Zero-point energy of AsCl₂ with the exact kinetic energy

In AsCl₂, let ρ₁ and ρ₂ be the vectors from the central As to the two Cl atoms, in units of 2.185 Å, and θ the angle between them. Put uᵢ = 1/|ρᵢ|, zᵢ = 1 − uᵢ and d = cos θ + 0.197. With the commonest isotopes and the centre of mass removed, in cm⁻¹,

H = −0.101(∇₁² + ∇₂²) − (0.2171∇₁ + 0.2171∇₂)² + V₁ + V₂ + 0.101(u₁² + u₂²)(112000d² + 42000d³) + W,
Vᵢ = 268000zᵢ² − 362000zᵢ³ + 20000000zᵢ⁶,
W = 62000z₁z₂ − 3300(z₁u₁d + z₂u₂d).

The potential was fitted to B3LYP/def2-TZVPP gradients near equilibrium, except for the sixth powers, which were added to keep each Vᵢ above most of its quadratic term. The rounded numbers define H. Bound the lowest of its levels E₀ ≤ E₁ ≤ … with zero angular momentum and no exchange symmetry imposed. All claims are about this model, not about experiment.

Bounds, including any figure marked "at least", are rounded outwards (lower ones down, upper ones up), and the coefficients of inequalities in the safe direction. Gaps and percentages come from the printed bounds.

Three steps lead to a solvable operator below H. The term with the sum of gradients is the central As atom's kinetic energy, which is nonnegative and is dropped. By Sturm's theorem Vᵢ ≥ 223000zᵢ². And completing squares, 62000z₁z₂ ≥ −31000(z₁² + z₂²) and −3300zᵢuᵢd ≥ −3460zᵢ² − 7800·0.101uᵢ²d².

At zero angular momentum ψ depends only on the lengths ρᵢ and on c = cos θ, and on ρ₁ρ₂ψ each −∇ᵢ² acts as −∂²/∂ρᵢ² + uᵢ²L², with L² = −∂_c(1 − c²)∂_c. What is left therefore separates, since both bonds see the same angular operator L² + 104200d² + 42000d³. Its lowest levels λ are at least 315.56, 946.56 and 1575.59, as found in Legendre polynomials with the potential among high degrees replaced by its minimum.

Each bond is then a Kratzer problem k(−∂²/∂ρ² + λu²) + Dz², with levels D(1 − g/n²) for g = D/k and n = v + ½ + √(g + λ + ¼), v = 0, 1, …. For As–Cl, k = 0.101 and D = 223000 − 31000 − 3460 = 188540, so g ≈ 1866730 and the lowest has n − √g ≈ 0.615568 and an energy of at least 169.77. Adding the two bonds' energies at the same λ, for quanta (v₁, v₂, angular), gives E₀ ≥ 339.54 from (0, 0, 0), E₁ ≥ 466.78 from (0, 0, 1), E₂ ≥ 593.54 from (0, 0, 2) and E₃ ≥ 614.85 from (0, 1, 0) (400 ms).

That bound on E₀ is 135.6 under the best upper bound below, or 29% of E₀. In the best trial state below (uncertified), the central atom's kinetic energy accounts for 71.8 of it, the lowered stretching curves for 32.9 and the cross terms for 26.2; the other 4.7 is gained by relaxing the state.

Temple's inequality needs a bound on E₁ above E₀ ≈ 475.1, and 466.78 is below it. Call the separable operator H₀. The levels of H₀ + t(H − H₀) rise with t, so a lower bound at one t holds at all larger t, and for H. If at some t a level's Ritz value is under the known bound on the next, Lehmann's method bounds that level and all lower ones from below. Starting from the separable state (0, 0, 2), with 520 functions (30 s):

t | known | Ritz value of the level beneath, at this t | new bounds
0.72 | E₂ ≥ 593.54 | 587.4 | E₁ ≥ 587.3

Now take ρ₁^1346.2 exp(−1345ρ₁) ρ₂^1346.2 exp(−1345ρ₂) (1 − cos θ)^157(1 + cos θ)^106 times a polynomial in ρ₁, ρ₂ and cos θ. All integrals are rational multiples of its norm (4.1 s). The Ritz energy ε is an upper bound, and with E₁ ≥ 587.3 and the variance σ², Temple's lower bound is ε − σ²/(587.3 − ε), provided that the denominator is positive.

degree | functions | ε | σ² | Temple's bound | gap/E₀
0 | 1 | 481 | 3273 | 450 | 6.5%
2 | 10 | 475.4 | 246.4 | 473.1 | 0.48%
4 | 35 | 475.121 | 11.07 | 475.021 | 0.021%
6 | 84 | 475.1136 | 0.3163 | 475.1107 | 0.00061%
8 | 165 | 475.113438 | 0.007558 | 475.113370 | 1.4×10⁻⁵%
10 | 286 | 475.113435 | 0.0001920 | 475.113433 | 4.2×10⁻⁷%

So 475.113433 ≤ E₀ ≤ 475.113435 for AsCl₂. The harmonic frequencies of this H are 409.66, 386.31 and 156.31, and half their sum, 476.14, is too high by at least 1.0. The best state has ⟨zᵢ⟩ = 0.00147 and ⟨d⟩ = −0.00087, uncertified.

Gaps and ratios use the printed bounds unless stated. Intermediate decimals and uncertified values are each rounded from full precision, but the half sum and the gain from relaxing use the printed ones. The final lower bound is the row of degree 10.